Anticommuting sets for the Majorana–Hubbard model on a tree of eight sites

The γᵢ are Hermitian, with γᵢγⱼ + γⱼγᵢ = 2δᵢⱼ, and act on 16 states, of both fermion parities. A string is a Hermitian product such as iγ₁γ₂, and squares to 1. Enclose the lowest eigenvalue E₀ of
  (a) H = 3iγ₁γ₂ + 3iγ₂γ₃ + 3iγ₃γ₄ + 3iγ₄γ₅ + 3iγ₄γ₆ + 3iγ₆γ₇ + 3iγ₇γ₈ + γ₂γ₃γ₄γ₅ + γ₂γ₃γ₄γ₆ + γ₃γ₄γ₆γ₇ + γ₄γ₆γ₇γ₈
  (b) H = 2iγ₁γ₂ + iγ₂γ₃ + iγ₃γ₄ + iγ₄γ₅ + iγ₄γ₆ + iγ₆γ₇ + 2iγ₇γ₈ + 2γ₂γ₃γ₄γ₅ + 2γ₃γ₄γ₆γ₇ + 2γ₄γ₅γ₆γ₇ + 2γ₄γ₆γ₇γ₈

Bounds are rounded outwards (lower ones down, upper ones up). Percentages come from the rounded numbers as printed.

(a) Giving each term its own lowest eigenvalue, E₀ ≥ −25. These terms anticommute:
  iγ₁γ₂ with iγ₂γ₃, γ₂γ₃γ₄γ₅, γ₂γ₃γ₄γ₆
  iγ₂γ₃ with iγ₃γ₄, γ₃γ₄γ₆γ₇
  iγ₃γ₄ with iγ₄γ₅, iγ₄γ₆, γ₄γ₆γ₇γ₈
  iγ₄γ₅ with iγ₄γ₆, γ₂γ₃γ₄γ₆, γ₃γ₄γ₆γ₇, γ₄γ₆γ₇γ₈
  iγ₄γ₆ with iγ₆γ₇, γ₂γ₃γ₄γ₅
  iγ₆γ₇ with iγ₇γ₈, γ₂γ₃γ₄γ₆
  iγ₇γ₈ with γ₃γ₄γ₆γ₇
  γ₂γ₃γ₄γ₅ with γ₂γ₃γ₄γ₆, γ₄γ₆γ₇γ₈
  γ₂γ₃γ₄γ₆ with γ₃γ₄γ₆γ₇
  γ₃γ₄γ₆γ₇ with γ₄γ₆γ₇γ₈
A sum Σ aP of mutually anticommuting strings squares to Σ a², so it is at least −√(Σ a²). Splitting the terms into such groups,
  3iγ₁γ₂ + 3iγ₂γ₃ ≥ −√(9 + 9) = −3√2
  3iγ₃γ₄ + 3iγ₄γ₅ + 3iγ₄γ₆ ≥ −√(9 + 9 + 9) = −3√3
  γ₂γ₃γ₄γ₅ + γ₂γ₃γ₄γ₆ ≥ −√(1 + 1) = −√2
  3iγ₆γ₇ + 3iγ₇γ₈ ≥ −√(9 + 9) = −3√2
  γ₃γ₄γ₆γ₇ + γ₄γ₆γ₇γ₈ ≥ −√(1 + 1) = −√2
and E₀ ≥ −8√2 − 3√3 ≥ −16.5099.

Putting a = ⟨P⟩ gives Σ⟨P⟩² ≤ 1 on any such set. These inequalities can be added with weights, even where the sets overlap. The weighted sets
  4 × {iγ₁γ₂, iγ₂γ₃}
  6 × {iγ₃γ₄, iγ₄γ₅, iγ₄γ₆}
  2 × {iγ₁γ₂, γ₂γ₃γ₄γ₅, γ₂γ₃γ₄γ₆}
  5 × {iγ₆γ₇, iγ₇γ₈}
  2 × {iγ₄γ₅, γ₃γ₄γ₆γ₇, γ₄γ₆γ₇γ₈}
add up to 6⟨iγ₁γ₂⟩² + 4⟨iγ₂γ₃⟩² + 6⟨iγ₃γ₄⟩² + 8⟨iγ₄γ₅⟩² + 6⟨iγ₄γ₆⟩² + 5⟨iγ₆γ₇⟩² + 5⟨iγ₇γ₈⟩² + 2⟨γ₂γ₃γ₄γ₅⟩² + 2⟨γ₂γ₃γ₄γ₆⟩² + 2⟨γ₃γ₄γ₆γ₇⟩² + 2⟨γ₄γ₆γ₇γ₈⟩² ≤ 19. By Cauchy–Schwarz, with each squared coupling divided by its coefficient in that sum,
  ⟨H⟩² ≤ 19·(9/6 + 9/4 + 9/6 + 9/8 + 9/6 + 9/5 + 9/5 + 1/2 + 1/2 + 1/2 + 1/2) = 10241/40,
so E₀ ≥ −16.0008.

For an upper bound, start from the uniform mixture with iγ₁γ₂ = iγ₄γ₅ = iγ₇γ₈ = −1. With c = cos θ and s = sin θ, U = exp(iθG/2) has U†PU = cP + i·sPG if P anticommutes with G. Apply U in turn for
  G = iγ₁γ₃, c₁ = 3/5, s₁ = −4/5
  G = iγ₅γ₆, c₂ = 3/5, s₂ = 4/5
  G = iγ₆γ₈, c₃ = 15/17, s₃ = 8/17
  G = iγ₃γ₅, c₄ = 12/13, s₄ = 5/13
Only products of the fixed strings have nonzero means in the starting state, so ⟨iγ₁γ₂⟩ = −c₁ = −3/5, ⟨iγ₂γ₃⟩ = s₁c₄ = −48/65, ⟨iγ₃γ₄⟩ = −c₂s₄ = −3/13, ⟨iγ₄γ₅⟩ = −c₂c₄ = −36/65, ⟨iγ₄γ₆⟩ = −s₂c₃ = −12/17, ⟨iγ₆γ₇⟩ = −s₃ = −8/17, ⟨iγ₇γ₈⟩ = −c₃ = −15/17, ⟨γ₂γ₃γ₄γ₅⟩ = s₁c₂ = −12/25, ⟨γ₂γ₃γ₄γ₆⟩ = s₁s₂c₃c₄ = −576/1105, ⟨γ₃γ₄γ₆γ₇⟩ = −c₂s₃s₄ = −24/221, ⟨γ₄γ₆γ₇γ₈⟩ = −s₂ = −4/5. This gives ⟨H⟩ = 3·(−3/5) + 3·(−48/65) + 3·(−3/13) + 3·(−36/65) + 3·(−12/17) + 3·(−8/17) + 3·(−15/17) − 12/25 − 576/1105 − 24/221 − 4/5 ≤ −14.4555.

Hence −16.0008 ≤ E₀ ≤ −14.4555, a gap of 11% of the trial energy's depth below the spectrum's mean (at 0). Numerically (uncertified) E₀ ≈ −15.1132, so the lower bound has 57% of the slack.

(b) Term by term, E₀ ≥ −17. These terms anticommute:
  iγ₁γ₂ with iγ₂γ₃, γ₂γ₃γ₄γ₅
  iγ₂γ₃ with iγ₃γ₄, γ₃γ₄γ₆γ₇
  iγ₃γ₄ with iγ₄γ₅, iγ₄γ₆, γ₄γ₅γ₆γ₇, γ₄γ₆γ₇γ₈
  iγ₄γ₅ with iγ₄γ₆, γ₃γ₄γ₆γ₇, γ₄γ₆γ₇γ₈
  iγ₄γ₆ with iγ₆γ₇, γ₂γ₃γ₄γ₅
  iγ₆γ₇ with iγ₇γ₈
  iγ₇γ₈ with γ₃γ₄γ₆γ₇, γ₄γ₅γ₆γ₇
  γ₂γ₃γ₄γ₅ with γ₄γ₆γ₇γ₈
  γ₃γ₄γ₆γ₇ with γ₄γ₅γ₆γ₇, γ₄γ₆γ₇γ₈
  γ₄γ₅γ₆γ₇ with γ₄γ₆γ₇γ₈
Grouping the terms,
  2iγ₁γ₂ + 2γ₂γ₃γ₄γ₅ ≥ −√(4 + 4) = −2√2
  iγ₃γ₄ + iγ₄γ₅ + 2γ₄γ₆γ₇γ₈ ≥ −√(1 + 1 + 4) = −√6
  iγ₄γ₆ + iγ₆γ₇ ≥ −√(1 + 1) = −√2
  2γ₃γ₄γ₆γ₇ + 2γ₄γ₅γ₆γ₇ + 2iγ₇γ₈ ≥ −√(4 + 4 + 4) = −2√3
  iγ₂γ₃ ≥ −1
and E₀ ≥ −1 − 3√2 − 2√3 − √6 ≥ −11.1563.

The weighted sets
  2 × {iγ₁γ₂, iγ₂γ₃}
  3 × {iγ₁γ₂, γ₂γ₃γ₄γ₅}
  1 × {iγ₄γ₆, γ₂γ₃γ₄γ₅}
  1 × {iγ₄γ₆, iγ₆γ₇}
  1 × {iγ₆γ₇, iγ₇γ₈}
  4 × {iγ₇γ₈, γ₃γ₄γ₆γ₇, γ₄γ₅γ₆γ₇}
  1 × {iγ₃γ₄, iγ₄γ₅, γ₄γ₆γ₇γ₈}
  2 × {iγ₃γ₄, γ₄γ₅γ₆γ₇, γ₄γ₆γ₇γ₈}
  2 × {iγ₄γ₅, γ₃γ₄γ₆γ₇, γ₄γ₆γ₇γ₈}
add up to 5⟨iγ₁γ₂⟩² + 2⟨iγ₂γ₃⟩² + 3⟨iγ₃γ₄⟩² + 3⟨iγ₄γ₅⟩² + 2⟨iγ₄γ₆⟩² + 2⟨iγ₆γ₇⟩² + 5⟨iγ₇γ₈⟩² + 4⟨γ₂γ₃γ₄γ₅⟩² + 6⟨γ₃γ₄γ₆γ₇⟩² + 6⟨γ₄γ₅γ₆γ₇⟩² + 5⟨γ₄γ₆γ₇γ₈⟩² ≤ 17. By Cauchy–Schwarz,
  ⟨H⟩² ≤ 17·(4/5 + 1/2 + 1/3 + 1/3 + 1/2 + 1/2 + 4/5 + 4/4 + 4/6 + 4/6 + 4/5) = 1173/10,
so E₀ ≥ −10.8306.

For an upper bound, start from the uniform mixture with iγ₂γ₃ = iγ₄γ₅ = iγ₆γ₇ = −1. Apply U in turn for
  G = iγ₃γ₅, c₁ = 4/5, s₁ = 3/5
  G = γ₁γ₃γ₄γ₅, c₂ = 4/5, s₂ = 3/5
  G = γ₄γ₅γ₆γ₈, c₃ = 15/17, s₃ = −8/17
  G = γ₅γ₆γ₇γ₈, c₄ = 15/17, s₄ = 8/17
Then ⟨iγ₁γ₂⟩ = −s₂ = −3/5, ⟨iγ₂γ₃⟩ = −c₁c₂ = −16/25, ⟨iγ₃γ₄⟩ = −s₁c₃ = −9/17, ⟨iγ₄γ₅⟩ = −c₁c₄ = −12/17, ⟨iγ₄γ₆⟩ = s₃s₄ = −64/289, ⟨iγ₆γ₇⟩ = −c₃ = −15/17, ⟨iγ₇γ₈⟩ = c₁s₃ = −32/85, ⟨γ₂γ₃γ₄γ₅⟩ = −c₂c₄ = −12/17, ⟨γ₃γ₄γ₆γ₇⟩ = −s₁ = −3/5, ⟨γ₄γ₅γ₆γ₇⟩ = −c₁c₃c₄ = −180/289, ⟨γ₄γ₆γ₇γ₈⟩ = −c₁s₄ = −32/85. This gives ⟨H⟩ = 2·(−3/5) − 16/25 − 9/17 − 12/17 − 64/289 − 15/17 + 2·(−32/85) + 2·(−12/17) + 2·(−3/5) + 2·(−180/289) + 2·(−32/85) ≤ −9.5424.

Hence −10.8306 ≤ E₀ ≤ −9.5424, a gap of 13% of the trial energy's depth below the spectrum's mean (at 0). Numerically E₀ ≈ −9.9635, so the lower bound has 67% of the slack.